Free energy of the Ising antiferromagnet in a field on the triangular lattice

The infinite triangular lattice has a site at each integer (x,y). Bonds join sites that differ by (1,0), (0,1) or (1,−1). Each site has a spin + or −, and δᵢⱼ is 1 for equal spins and 0 otherwise, while uᵢ is 1 for + and 0 for −. The Boltzmann weight has a factor (3/5)^δᵢⱼ for each bond and (5/3)^uᵢ for each site. Up to a shift of the energy's zero, that is H = −ΣJσᵢσⱼ − hΣσᵢ with βJ = −0.255 and βh = 0.255. Z sums these weights on a box of N sites with free boundaries. Bound p = lim (ln Z)/N, which is −βf per site.

Bounds are rounded outwards (lower ones down, upper ones up). Gaps and percentages come from the printed numbers.

Give the states +, − independent probabilities (5/9, 4/9) on every site. By Gibbs–Bogoliubov, p is at least any state's entropy plus its mean log weight, here 0.6870 + (41/27) ln(3/5) + (5/9) ln(5/3), so p ≥ 0.1950.

Order the sites by y, then x, and write the weight as a product of one factor W per site, which depends on that site and on a few earlier ones, its shield. Summing over the last site turns its W into a number R(shield), and so on backwards, so each site multiplies Z by between min R and max R. Moving a positive factor from some sites in one W to their translates in another leaves p unchanged, and can make R more even. Site 0 is the origin, and its shield is the first k of 1, 2, … = (−1,0), (1,−1), (0,−1), (2,−1), (3,−1), (−2,0), (4,−1), (−3,0), (5,−1), (−4,0), (6,−1), (−5,0).

With nothing moved, only the sites that interact with site 0 matter.
W = (3/5)^(−u₀ + δ₀₁ + δ₀₂ + δ₀₃), so R(++−) = R(+−+) = R(−++) = 2×3/5 = 6/5, R(−−−) = 5/3 + 27/125 = 706/375, and otherwise R = 34/25.
Hence 6/5 ≤ e^p ≤ 706/375, and 0.182 ≤ p ≤ 0.633.

At k = 3, move factors from 1,3 to 0,2; 2,3 to 0,1; 1 to 0; 2 to 0 and 3 to 0.
W = (3/5)^(−u₀ + δ₀₁ + δ₀₂ + δ₀₃) · (21/19)^(δ₀₁ + δ₀₂ − δ₁₃ − δ₂₃) · (16/17)^(2u₀ − u₁ − u₂) · (25/27)^(u₀ − u₃), so R(+++) = 0.360 + 0.998 = 1.358, R(++−) = 0.679 + 0.677 = 1.356, R(+−+) = R(−++) = 0.5647 + 0.6885 ≈ 1.253, R(+−−) = R(−+−) = 0.871 + 0.383 = 1.254, R(−−+) = 0.886 + 0.475 = 1.361, R(−−−) = 1.119 + 0.216 = 1.335.
Hence, rounding outwards, 1.253 ≤ e^p ≤ 1.361, and 0.225 ≤ p ≤ 0.309.

Next, arbitrary moved factors are optimized for each side separately, the lower one by a local search. The upper bound is then the Markov entropy decomposition, which replaces the entropy per site by that of a site given its shield. Gaps are relative to Δ = p − 0.1823, the gain over uniformly random states, which is 0.0848 at the midpoint of the best bounds.
k | shield states | p ≥ | p ≤ | gap/Δ | time
3 | 8 | 0.234 | 0.304 | 83% | 0.1 s
4 | 16 | 0.258 | 0.275 | 20% | 0.1 s
5 | 32 | 0.258 | 0.274 | 19% | 0.1 s
6 | 64 | 0.2658 | 0.2684 | 3.1% | 0.2 s
8 | 256 | 0.26698 | 0.26727 | 0.34% | 0.3 s
10 | 1,024 | 0.267108 | 0.267148 | 0.047% | 1 s
12 | 4,096 | 0.267123 | 0.267135 | 0.014% | 28 s

Adding (−2,0) at k = 6 divides the gap by 6.2, while adding (3,−1) at k = 5 removes 5.9% of it. The Bethe approximation, 0.2900, lies 27% of Δ above the best upper bound. At k = 8, the upper bound is 0.633 with nothing moved, 0.4581 with one-site factors, 0.26898 with pairs, 0.26770 with triples, 0.26728 with four-site factors and 0.26727 with all.

The local distribution that attains the k = 12 upper bound has, uncertified, ⟨δᵢⱼ⟩ = 0.422 and ⟨uᵢ⟩ = 0.546, against 0.506 and 0.556 in the product state. With the weight (5/3)^(uᵢ) changed to w^(uᵢ), the bounds on p are these.
w | product state ≥ | k = 8 ≥ | k = 8 ≤
6/5 | 0.019 | 0.09257 | 0.09286
4/3 | 0.074 | 0.14746 | 0.14775
3/2 | 0.137 | 0.20999 | 0.21028
5/3 | 0.195 | 0.26698 | 0.26727
2 | 0.297 | 0.36793 | 0.36822
5/2 | 0.426 | 0.49551 | 0.49579
4 | 0.714 | 0.77867 | 0.77892